Magnetization steps of spins 1/2 on a dodecagonal antiprism

All 24 sites have spin s = 1/2. H = Σ J Sᵢ·Sⱼ over 48 bonds:
J = 1 on the path 1–2–…–24, 1–12, 1–13, 1–14, 2–14, 2–15, 3–15, 3–16, 4–16, 4–17, 5–17, 5–18, 6–18, 6–19, 7–19, 7–20, 8–20, 8–21, 9–21, 9–22, 10–22, 10–23, 11–23, 11–24, 12–24, 13–24
Bound the lowest energy E(S) of each total spin. With M the total Sᶻ, which M are provably the ground state's in H − hM?

Bounds on E(S) are rounded outwards (lower ones down, upper ones up), and the largest ε is rounded up. Gaps, steps and percentages come from the printed numbers.

The polarized state has E(12) = 48×0.25 = 12. A magnon Σ uᵢS⁻ᵢ lowers this by ε if εuᵢ = Σⱼ J sⱼ(uᵢ − uⱼ). Here Σⱼ J sⱼ is 2 on every site, which leads to ε(ε − 2)³(ε − 3)⁴(ε² − 3ε + 3/2)²(ε² − 4ε + 7/2)²(ε⁴ − 8ε³ + (43/2)ε² − (41/2)ε + 23/8)² = 0. The largest ε is the top root of ε⁴ − 8ε³ + (43/2)ε² − (41/2)ε + 23/8, just under 3.1249 (2-fold). Magnons are bosons whose hard cores and SᶻSᶻ repulsion (J > 0) only raise the energy, so E(12 − k) ≥ 12 − 3.1249k, and ε is the saturation field.

For S = 4, split H − M into solvable pieces and their symmetry images, whose minima add up to a lower bound. S(A) sums the spins on the sites A, and a ⊗ b → c gives the sizes of two spins and of their sum. M′ is a piece's own M:
  0.5 S₁·S₂ − 0.5M′ is least at 1/2 ⊗ 1/2 → 0: 0.5×(−0.75) − 0.5×0 = −0.375 [24 images]
  0.25 S(1,2,14)² is least at spin 1/2: 0.25×0.75 = 0.1875 [24 images]
Bonds in several pieces get their full J: 2×0.5 = 1 on 1–2, 1–13 (and bonds equivalent by symmetry). The pieces' fields total 2×0.5 = 1 on every site. Subtract the squares' s(s+1) terms, 13.5. The sum is −24×0.375 + 24×0.1875 − 13.5 = −18, so at M = S, E(S) ≥ −18 + S.

A moment bound minimizes ⟨H⟩ requiring only ⟨O†O⟩ ≥ 0 for spin polynomials O of a given degree (at degree 3, scalars and vectors on connected sites), and that S² acts as S(S+1) in the moments used. From degree 2 it also uses two facts about a sector's lowest state: ⟨[H, Sᵢ·Sⱼ×Sₖ]⟩ = 0, and ⟨[O, [H, O]]⟩ ≥ 0 for O = Σ c Sᵢ·Sⱼ. At S = 4 the sizes are 12 (<0.1 s), 774 (5 s) and 1923 (16 s) moments. Certified bounds on E(S), with the pieces retuned for each S:
S | multiplets | magnons ≥ | pieces ≥ | degree 1 ≥ | degree 2 ≥ | degree 3 ≥ | trial ≤
11 | 23 | 8.875 | 8.750 | −3.061 | 8.687 | 8.864 | 8.876
10 | 252 | 5.750 | 5.500 | −5.925 | 5.431 | 5.742 | 5.819
9 | 1748 | 2.625 | 2.250 | −8.530 | 2.348 | 2.738 | 2.902
8 | 8602 | −0.500 | −1.000 | −10.873 | −0.496 | −0.072 | 0.186
7 | 31,878 | −3.625 | −4.250 | −12.956 | −3.082 | −2.646 | −2.296
6 | 92,092 | −6.750 | −7.500 | −14.779 | −5.383 | −4.965 | −4.528
5 | 211,508 | −9.875 | −10.750 | −16.342 | −7.373 | −7.014 | −6.504
4 | 389,367 | −13.000 | −14.000 | −17.644 | −9.049 | −8.743 | −8.296
3 | 572,033 | −16.125 | −15.000 | −18.685 | −10.387 | −10.089 | −9.508
2 | 653,752 | −19.249 | −15.000 | −19.466 | −11.338 | −11.042 | −10.637
1 | 534,888 | −22.374 | −15.000 | −19.987 | −11.878 | −11.609 | −11.252
0 | 208,012 | −25.499 | −15.000 | −20.248 | −12.086 | −11.838 | −11.703

Relative to the spectrum's width, about 12 + 11.703 = 23.703, the worst gaps to the trial energies are 58% for magnons (at S = 0), 24% for pieces (at S = 4), 50% for degree 1 (at S = 11), 3.7% for degree 2 (at S = 3) and 2.5% for degree 3 (at S = 3).

M = S is lowest wherever its trial energy − hS is below the lower bound − hS′ of every other spin S′. That proves these steps below saturation:
  M = 0 between h = 0 and −11.609 + 11.703 = 0.094
This, at M = 0, spans 3.0% of the saturation field. The table leaves M = 1, 2, 3, 4, 5, 6, 7, 8, 9, 10 and 11 undecided.